A strict-correlation bound on the ground state of three electrons hopping on 9 sites of a square lattice

A finite lattice model has three spin-polarized electrons, at most one per site. The sites are A (1,0), B (2,0), C (3,0), D (0,1), E (1,1), F (2,1), G (3,1), H (2,2), J (3,2):

    A B C
  D E F G
      H J

The Coulomb pair energy 60/r is rounded to w = 60, 42, 30, 27, 21, 20, 19 at squared distances r² = 1, 2, 4, 5, 8, 9, 10. A uniform field, adding 18 per unit of the first coordinate, gives the rounded site energies v = A 18, B 36, C 54, D 0, E 18, F 36, G 54, H 36, J 54. With n_i counting the particles on site i, the Hamiltonian is Ĥ = T + Σ v_i n_i + W, where W is the total repulsion and T hops with amplitude −t = −5 along the bonds AB, AE, BC, BF, CG, DE, EF, FG, FH, GJ, HJ. E₀ is its lowest eigenvalue.

Bounds are rounded outwards (lower ones down, upper ones up). Gaps come from the printed numbers.

The pair energies are
   B  C  D  E  F  G  H  J
A 60 30 42 60 42 27 27 21
B    60 27 42 60 42 30 27
C       19 27 42 60 27 30
D          60 30 20 27 19
E             60 30 42 27
F                60 60 42
G                   42 60
H                      60

Upper bounds. Without hopping, the best configuration (list of occupied sites) is ADH, with repulsion 42 + 27 + 27 = 96 and site energy 54, so E₀ ≤ 150. A trial vector from diagonalizing 84 states gives E₀ ≤ 140.781, with ⟨n⟩ = A 0.74, B 0.22, C 0.02, D 0.99, E 0.03, F 0.05, G 0.05, H 0.61, J 0.30 (rounding makes them total 3.01). Gaps are relative to the 9.219 that hopping gains.

Lower bounds. For any potential u, Ĥ = (T + Σ (v_i + u_i) n_i) + (W − Σ u_i n_i). The first part describes free fermions, and is at least the sum of its lowest filled levels, which are rounded down here. The second is classical, and is at least its minimum over the 84 configurations.
1. Take u = 0. The filled levels sum to −1.441 + 12.465 + 22.109 = 33.133. The classical minimum is 68, at CDJ. So E₀ ≥ 101.133 (gap 430%).
2. Take u = −v, which leaves bare hopping. The filled levels sum to −13.564 − 7.667 − 5.333 = −26.564. The classical minimum is 96 + 54 = 150, at ADH. So E₀ ≥ 123.436 (gap 188%).
3. Take the mean field of the trial occupations, Σ_{j≠i} w_ij ⟨n_j⟩, rounded and shifted: u = (19, 41, 22, 0, 88, 65, 34, 14, 19). The filled levels sum to −0.238 + 36.011 + 48.433 = 84.206. The classical minimum is 96 − 148 = −52, at BEJ. So E₀ ≥ 32.206 (gap 1178%).
4. Maximize over u, which is Kohn–Sham theory with the strictly correlated functional, and round: u = (27, 15, 3, 24, 48, 32, 7, 14, 0). The filled levels sum to 23.386 + 40.386 + 44.814 = 108.586. The classical minimum is 114 − 83 = 31, at ADF (tied with ADG, ADH, ADJ, BDH, CDE, CEH and DEG). So E₀ ≥ 139.586 (gap 13%).

Before u is rounded, mixtures of the free ground states and of the classical minima share one density, A 0.67, B 0.28, C 0.05, D 0.99, E 0.05, F 0.07, G 0.08, H 0.53, J 0.29 (uncertified; rounding makes them total 3.01). The determinant of the filled levels is itself a trial state, with energy at most 142.2. The gap of 1.195 has two sources: the trial vector lies 0.488 above step 4's sum of levels and 0.707 above its classical minimum. Eight of the vector's likeliest configurations are
configuration | repulsion W | Σu | W − Σu above its minimum | probability
ADH | 42 + 27 + 27 = 96 | 65 | 0 | 0.426
ADJ | 42 + 21 + 19 = 82 | 51 | 0 | 0.221
BDH | 27 + 30 + 27 = 84 | 53 | 0 | 0.148
BDJ | 27 + 27 + 19 = 73 | 39 | 3 | 0.057
ADG | 42 + 27 + 20 = 89 | 58 | 0 | 0.045
ADF | 42 + 42 + 30 = 114 | 83 | 0 | 0.035
CDH | 19 + 27 + 27 = 73 | 41 | 1 | 0.012
DEH | 60 + 27 + 42 = 129 | 86 | 12 | 0.0096

Changing the hopping, with u optimized anew and each gap relative to that hopping's gain:
t | E₀ ≥, with u = 0 | E₀ ≥, best u | E₀ ≤ | gap
1 | 103.8 | 149.4700 | 149.4941 | 4.8%
3 | 102.9 | 145.698 | 146.104 | 10%
5 | 101.1 | 139.586 | 140.781 | 13%
10 | 88.6 | 120.22 | 123.27 | 11%
30 | −0.8 | 27.45 | 34.57 | 6.2%
100 | −362.1 | −333.98 | −321.97 | 2.5%